Is there a gap in a chain of 3 species with biased exchange?

Each site of an infinite chain has the states |0⟩, |1⟩, |2⟩, and H = Σhᵢ, where hᵢ acts on 2 consecutive sites as 3P₁ + P₂ + (1/4)P₃, with orthogonal projectors on
P₁: |02⟩ − 3|20⟩
P₂: 2|12⟩ − 3|21⟩
P₃: the span of |11⟩, |22⟩
Bound Δ, the infimum of the positive spectrum over all finite defects and domain walls between zero-energy states.

All bounds are rounded outwards (lower ones down, upper ones up). The percentage width comes from the printed bounds, as does the percentage after “at least”, which is rounded down.

The moves conserve the counts N(1) and N(2). Up to period 3, the repeating patterns on which no term acts are 0, 01 and 001.

Upper bounds. H maps a finite defect in such patterns only to other shapes and positions of it, and any positive level among these is at least Δ (z is the Bloch phase per step, tried at ±1). A search of hundreds of defects for low levels gave these examples:
- …000 2 000… only hops, in steps of 1. On it 10H = 30 − 9z − 9z⁻¹. At z = 1 this is 6/5.
- …0101 2 0101… and …1010 2 1010… form a closed class, which travels in steps of 2. On it 130H = [[391,−60−117z⁻¹], [−60−117z,129]]. At z = 1 the lowest level is (260 − √48490)/130 ≤ 0.3062.
- …000 11 000… cannot move. On it H = 1/4.

On 3 sites, h₁+h₂ splits the strings on which it acts into connected classes:
002 020 200: [[3,−9,0], [−9,30,−9], [0,−9,27]]/10, eigenvalues 0, 21/10, 39/10
011 (and 1 more with this spectrum): 1/4
012 021 201: [[40,−60,0], [−60,129,−117], [0,−117,351]]/130, characteristic polynomial x(130x² − 520x + 363), eigenvalues 0, 0.901, 3.10
022 202 220: [[11,−18,0], [−18,60,−18], [0,−18,59]]/20, characteristic polynomial 400x³ − 2600x² + 4201x − 813, eigenvalues 0.223, 2.27, 4.00
102 120 210: [[39,−117,0], [−117,391,−60], [0,−60,90]]/130, characteristic polynomial x(65x² − 260x + 141), eigenvalues 0, 0.647, 3.35
111 (and 1 more with this spectrum): 1/2
112 121 211 (and 1 more with this spectrum): [[29,−24,0], [−24,52,−24], [0,−24,49]]/52, characteristic polynomial 2704x³ − 6760x² + 4325x − 557, eigenvalues 0.172, 0.770, 1.56

A short certificate, checked exactly, is M = 0.94{h₁,h₂} + 0.06{h₂,h₃} + {h₁,h₃} + ΣᵢΣ_P aᵢ(P) g(P) Pᵢ ≥ 0, where h = Σg(P) P:
projector | g | a₁, a₂, a₃ | g − Σa
P₁ | 3 | 1, 1.75, 0.06 | 0.19
P₂ | 1 | 0.45, 0.35, 0.01 | 0.19
P₃ | 1/4 | 0.03, 0.01, 0.02 | 0.19
The anticommutators have total weight 1 at each distance up to 2, as in H², and farther terms commute and have products ≥ 0. So the translates of M add up to at most H² − 0.19H, and Δ ≥ 0.19.

Lower bounds. Let εₘ be the least nonzero level of m consecutive terms with open ends. Terms more than 1 apart commute, so their products are ≥ 0, and ‖h‖ ≤ 3. Squaring the block and adding its translates, as Knabe did, then gives Δ ≥ (mεₘ − 3)/(m − 1), which no length below makes positive. More flexibly, a semidefinite program makes Σᵢⱼhᵢhⱼ/(m − |i − j|) − γΣhᵢ/m + Y⊗1 − 1⊗Y ≥ 0 on the block, where Y acts on the excited states of m − 1 terms, within each class of strings that they connect. Over all translates Y cancels and only distant products are missing, so H² ≥ γH and Δ ≥ γ.
m | largest matrix | εₘ ≥ | in the class of | unknowns in Y | γ | seconds
2 | 3 | 0.1717 | 112 | 4 | 0.0976 | 0.05
3 | 6 | 0.1624 | 0122 | 31 | 0.231 | 0.1
4 | 10 | 0.1568 | 10122 | 173 | 0.2438 | 0.3
5 | 20 | 0.1559 | 010122 | 910 | 0.24909 | 1
6 | 35 | 0.1553 | 1010122 | 4760 | 0.24969 | 25
7 | 70 | 0.1552 | 01010122 | – | not run | 0.5

What mattered at m = 5. Each version of that inequality is limited by a worst block state (uncertified), whose products at distance 0, 1, … add up to about the best γ, in units of its energy. With Y = 0 it has <1, 9, 4, 33, 54% of its energy on successive terms, whereas Y forces equal shares.
version | % of its energy in the leading parts of h | products by distance | γ
Y = 0 | P₃: 75, P₂: 21, P₁: 4 | 0.5293, −0.4383, 0.0003, ≈0, ≈0 | 0.0913
no products beyond distance 1 | P₃: 66, P₂: 34 | 0.503, −0.275 | 0.227
full | P₃: 100, the rest: <1 | 0.253, −0.004, 0.0001, 0.0001, ≈0 | 0.24909

So 0.24969 ≤ Δ ≤ 1/4, a width of 0.12% of the upper bound. The level ε₇ ≤ 0.1553, with ≈0, <1, <1, 2, 1, 28, 69% of its energy on successive terms, lies at least 37% below Δ: the ends put it inside the bulk gap.